Bounds on the magnetization curve of the spin-1 Heisenberg antiferromagnet on the J₁–J₂–J₃ honeycomb lattice, J = (1, 2/3, 1/2)

Spins 1 sit on the infinite J₁–J₂–J₃ honeycomb lattice. Its 2D cell has two sites (A1, A2), and A2(−1,0) is A2 shifted by (−1,0) cells. Each cell's twelve bonds form three symmetry classes:
class 1, J₁ = 1: A1–A2, A1–A2(−1,0), A1–A2(0,−1) (first neighbours, making a connected net)
class 2, J₂ = 2/3: A1–A1(1,0), A1–A1(0,1), A1–A1(1,−1), A2–A2(1,0), A2–A2(0,1), A2–A2(1,−1) (second neighbours, making separate nets)
class 3, J₃ = 1/2: A1–A2(1,−1), A1–A2(−1,1), A1–A2(−1,−1) (third neighbours, making separate nets)
H = Σ J Sᵢ·Sⱼ − h Σ Sᶻᵢ counts each bond once, with ħ = 1. Bound the ground-state energy per site e at every h ≥ 0, and the field h* at which all spins become polarized.

Decimal bounds and ranges are rounded outwards (lower ends down, upper ends up). Gaps come from the rounded bounds.

Let c₁, c₂, c₃ be the mean of ⟨S·S⟩ over each class, and m that of ⟨Sᶻ⟩. Then e = (3/2)c₁ + 2c₂ + (3/4)c₃ − hm. A piece with total spin T has Tᶻ ≤ T, so any rising line under its levels, plotted against T, is an operator inequality in Tᶻ. Averaged over the piece's symmetry copies, it holds for these means in any state. S₁, S₂, … are a piece's spins as listed, and a sum of spins shares its letter with its quantum number.

The bond A1–A2 has levels −2, −1, 1 at T = 0, 1, 2, so c₁ ≥ max[−2, 2m − 2, 4m − 3].
The bond A1–A1(1,0) likewise gives c₂ ≥ max[−2, 2m − 2, 4m − 3].
The bond A1–A2(1,−1) likewise gives c₃ ≥ max[−2, 2m − 2, 4m − 3].
(a) On the 6-site simplex {A1, A2, A1(1,0), A2(0,−1), A1(1,−1), A2(1,−1)}, T = S₁+…+S₆ gives (the sum of all pairs' products among S₁, S₂, S₃, S₄, S₅, S₆) = (1/2)T(T+1) − 6. Its lowest level for each T is −6, −5, −3, 0, 4, 9, 15 at T = 0, 1, 2, 3, 4, 5, 6, and Tᶻ averages to 6m. So
  6c₁ + 6c₂ + 3c₃ ≥ max[−6, 6m − 6, 12m − 7, 18m − 9, 24m − 12, 30m − 16, 36m − 21].
(b) On the triangle {A1, A1(1,0), A1(1,−1)}, T = S₁+S₂+S₃ gives S₁·S₂ + S₁·S₃ + S₂·S₃ = (1/2)T(T+1) − 3. Its lowest level for each T is −3, −2, 0, 3 at T = 0, 1, 2, 3, and Tᶻ averages to 3m. So
  3c₂ ≥ max[−3, 3m − 3, 6m − 4, 9m − 6].

Minimizing e under these, with c₁ ≤ 1, c₂ ≤ 1, c₃ ≤ 1 and |m| ≤ 1, gives a broken line:
h | optimal c₁, c₂, c₃ | optimal m | e ≥
0 to 2 | 1, −1, −2 | 0 | −2
2 to 7/2 | 5/6, −5/6, −5/3 | 1/6 | −5/3 − (1/6)h
7/2 to 11/2 | 5/6, −2/3, −4/3 | 1/3 | −13/12 − (1/3)h
11/2 to 7 | 5/6, −1/3, −1 | 1/2 | −1/6 − (1/2)h
7 to 9 | 5/6, 0, −1/3 | 2/3 | 1 − (2/3)h
9 to 21/2 | 5/6, 1/2, 1/3 | 5/6 | 5/2 − (5/6)h
above 21/2 | 1, 1, 1 | 1 | 17/4 − h
As e is concave in h, and its slope is at least −1, only the corners need proof, each by a positive combination of the inequalities. For example:
  h = 0: e = (3/4)(2c₁ + 2c₂ + c₃) + (1/2)c₂ ≥ −3/2 − 1/2 = −2
  h = 11/2: e = (3/4)(2c₁ + 2c₂ + c₃ − 6m) + (1/2)(c₂ − 2m) ≥ −9/4 − 2/3 = −35/12
  h = 21/2: e = (3/4)(2c₁ + 2c₂ + c₃ − 12m) + (1/2)(c₂ − 3m) ≥ −21/4 − 1 = −25/4

Trial states give upper bounds. In the cone state the spins have azimuth 0° at A1, 0° at A2, advancing by 120° and 240° per cell along the axes, and one polar angle θ. So e ≤ −sin²θ + (17/4) cos²θ − h cos θ, which is least at cos θ = (2/21)h, up to 1.
State 1 has all spins up: c₁ = 1, c₂ = 1, c₃ = 1 and m = 1, so e ≤ 17/4 − h.

The pieces are added one at a time below. Gaps are relative to 1.000, the size of the trial energy at h = 0. The last column is what the inequalities allow once e is at most the trial energy, before that is rounded.
h | e ≥ from bonds | with (a) | with (b) | e ≤ | gap | m over its saturated value
0 | −8.500 | −2.500 | −2.000 | −1.000 (cone) | 100% | ≤ 0.35
2 | −8.500 | −2.500 | −2.000 | −1.190 (cone) | 81% | ≤ 0.50
4 | −8.500 | −2.750 | −2.417 | −1.761 (cone) | 66% | ≤ 0.64
6 | −8.500 | −3.500 | −3.167 | −2.714 (cone) | 45% | 0.18 to 0.77
8 | −8.500 | −4.500 | −4.334 | −4.047 (cone) | 29% | 0.45 to 0.89
10 | −9.250 | −5.917 | −5.834 | −5.761 (cone) | 7.3% | 0.76 to 0.98

Above h = 21/2 the lower bound equals the polarized state's energy, so h* ≤ 21/2 = 10.5. The cone is lower than that state up to h = 21/2. So h* = 21/2 exactly.